Building a superpotential for a sum of inverse powers, one function at a time

In the continuum in three dimensions, H = −∇² + V(r) (ħ = 1, mass ½), with V(r) = −1/√r − 6/r. Bound the lowest level E with ℓ = 0 and with ℓ = 1 by factorizing H. Errors are relative to the binding energy.

Bounds are rounded outwards (lower ones down, upper ones up). Errors come from the printed numbers, unless stated otherwise; those marked "under" are worst cases, rounded up.

For ℓ = 0 and any φ(r), let A = d/dr − 1/r + φ. On reduced radial functions H = A†A + L, where L = V + φ′ + 2φ/r − φ², so E ≥ inf L (Barta), as A†A ≥ 0. If the solution of Au = 0 has a finite norm and energy, it gives the upper bound ⟨L⟩. Maximizing inf L is a convex problem. Of 28 candidate terms, each step adds the one that does best and can be rounded and proved in interval arithmetic, with near ties going to the shorter formula. A few of the others, picked by rank, are compared with it, using unrounded and uncertified optima. The tables give each step's bounds, L at a few radii, and the time to round and prove the lower bound. Errors are measured from the middle of the node count's interval.

1. Alone, a constant leaves an error of 1.1%. Using 1/(2 + r) instead would make it 14 times as large, and using e^(−0.5r) instead would make it 16 times as large. With φ = 3.14, L = 0.28/r − 1/√r − 9.8596 ≥ −10.76, tightest at r ≈ 0.31. Here u = r exp(−3.14r).
2. Adding 1/(0.5 + r) removes 90% of the error. That gain would be 95% as large with r/√(0.25 + r²), 70% with r e^(−0.25r²) and under 1% with 1/r. With φ = 3.209 − 0.0664/(0.5 + r), L = 0.418/r − 1/√r − 10.297681 − 0.1328/(r(0.5 + r)) + 0.4261552/(0.5 + r) + 0.06199104/(0.5 + r)² ≥ −10.658, tightest at r ≈ 0.20 and 0.92. Here u = r (0.5 + r)^(0.0664) exp(−3.209r).
3. Adding r/√(0.01 + r²) removes 86% of the error. That gain would be 88% as large with r/(0.04 + r²), 39% with r e^(−100r²) and under 1% with 1/r. With φ = 3.173 − 0.0646/(0.5 + r) + 0.03254r/√(0.01 + r²), φ′ = 0.2584/(1 + 2r)² + 0.3254/(1 + 100r²)^(3/2) and L ≥ −10.6482, tightest at r ≈ 0.23 and 0.71.
4. Adding e^(−2r) removes 36% of the error. That gain would be 85% as large with r e^(−5r). With φ = 3.195 − 0.094/(0.5 + r) + 0.0253r/√(0.01 + r²) + 0.03934e^(−2r), φ′ = 0.376/(1 + 2r)² + 0.253/(1 + 100r²)^(3/2) − 0.07868e^(−2r) and L ≥ −10.6476, tightest at r ≈ 0.065, 0.19 and 0.58.

A validated node count gives −10.6465389 < E < −10.6465388.
step | lower | error | upper | error | L(0.05) | L(0.21) | L(0.43) | L(0.75) | L(1) | time
1 | −10.76 | 1.1% | −10.64605 | 0.0046% | −8.73 | −10.71 | −10.73 | −10.64 | −10.58 | 7 ms
2 | −10.658 | 0.11% | −10.646519 | 0.00019% | −10.259 | −10.657 | −10.653 | −10.656 | −10.657 | 30 ms
3 | −10.6482 | 0.016% | −10.64653850 | 3.3×10⁻⁶% | −10.6473 | −10.6481 | −10.6472 | −10.6481 | −10.6466 | 80 ms
4 | −10.6476 | 0.010% | −10.64653857 | under 4×10⁻⁶% | −10.6425 | −10.6475 | −10.6473 | −10.6473 | −10.6465 | 0.1 s

Refitting without one term multiplies the final unrounded error by 220 (a constant), 3.7 (1/(0.5 + r)), 7.5 (r/√(0.01 + r²)) and 1.6 (e^(−2r)). At step 4 the dual optimum (uncertified), the lowest-energy distribution that these terms can't rule out, puts probabilities 0.036, 0.256 and 0.708 at r ≈ 0.0645, 0.195 and 0.564. Its ⟨r⟩ ≈ 0.452 and ⟨V⟩ ≈ −20.4 compare with the true 0.477 and −20.5.

For ℓ = 1, L = V + φ′ + 4φ/r − φ².

1. Alone, a constant leaves an error of 0.92%. Using 1/(5 + r) instead would make it 11 times as large, and using e^(−0.2r) instead would make it 13 times as large. With φ = 1.64, L = 0.56/r − 1/√r − 2.6896 ≥ −3.137, tightest at r ≈ 1.3. Here u = r² exp(−1.64r).
2. Adding 1/(1 + r) removes 96% of the error. That gain would be 95% as large with e^(−r). With φ = 1.69 − 0.1332/(1 + r), L = 0.76/r − 1/√r − 2.8561 − 0.5328/(r(1 + r)) + 0.450216/(1 + r) + 0.11545776/(1 + r)² ≥ −3.1096, tightest at r ≈ 1.6. Here u = r² (1 + r)^(0.1332) exp(−1.69r).
3. Adding r/(4 + r²) removes 81% of the error. That gain would be 92% as large with r e^(−0.25r²). With φ = 1.704 − 0.14822/(1 + r) − 0.03223r/(4 + r²), L = 0.816/r − 1/√r − 2.903616 − 0.59288/(r(1 + r)) + 0.50513376/(1 + r) − 0.16115/(4 + r²) + 0.10983984r/(4 + r²) + 0.1262508316/(1 + r)² − 0.0095542612r/((1 + r)(4 + r²)) + 0.0634212271r²/(4 + r²)² ≥ −3.10865, tightest at r ≈ 0.63 and 2.2.

A validated node count gives −3.10842835 < E < −3.10842834.
step | lower | error | upper | error | L(0.3) | L(0.85) | L(1.4) | L(2.2) | L(4) | time
1 | −3.137 | 0.92% | −3.10814 | 0.0093% | −2.649 | −3.115 | −3.135 | −3.109 | −3.050 | 6 ms
2 | −3.1096 | 0.038% | −3.1084270 | 0.000043% | −3.1000 | −3.1084 | −3.1093 | −3.1086 | −3.0981 | 30 ms
3 | −3.10865 | 0.0071% | −3.10842816 | 6.0×10⁻⁶% | −3.0978 | −3.10859 | −3.10865 | −3.10865 | −3.10712 | 60 ms

At step 3 the dual optimum (uncertified), the lowest-energy distribution that these terms can't rule out, puts probabilities 0.228, 0.388 and 0.384 at r ≈ 0.654, 1.28 and 2.32. Its ⟨r⟩ ≈ 1.54 and ⟨V⟩ ≈ −5.78 compare with the true 1.52 and −5.78.

These factorizations alone put the excitation energy between 7.5378 and 7.5392.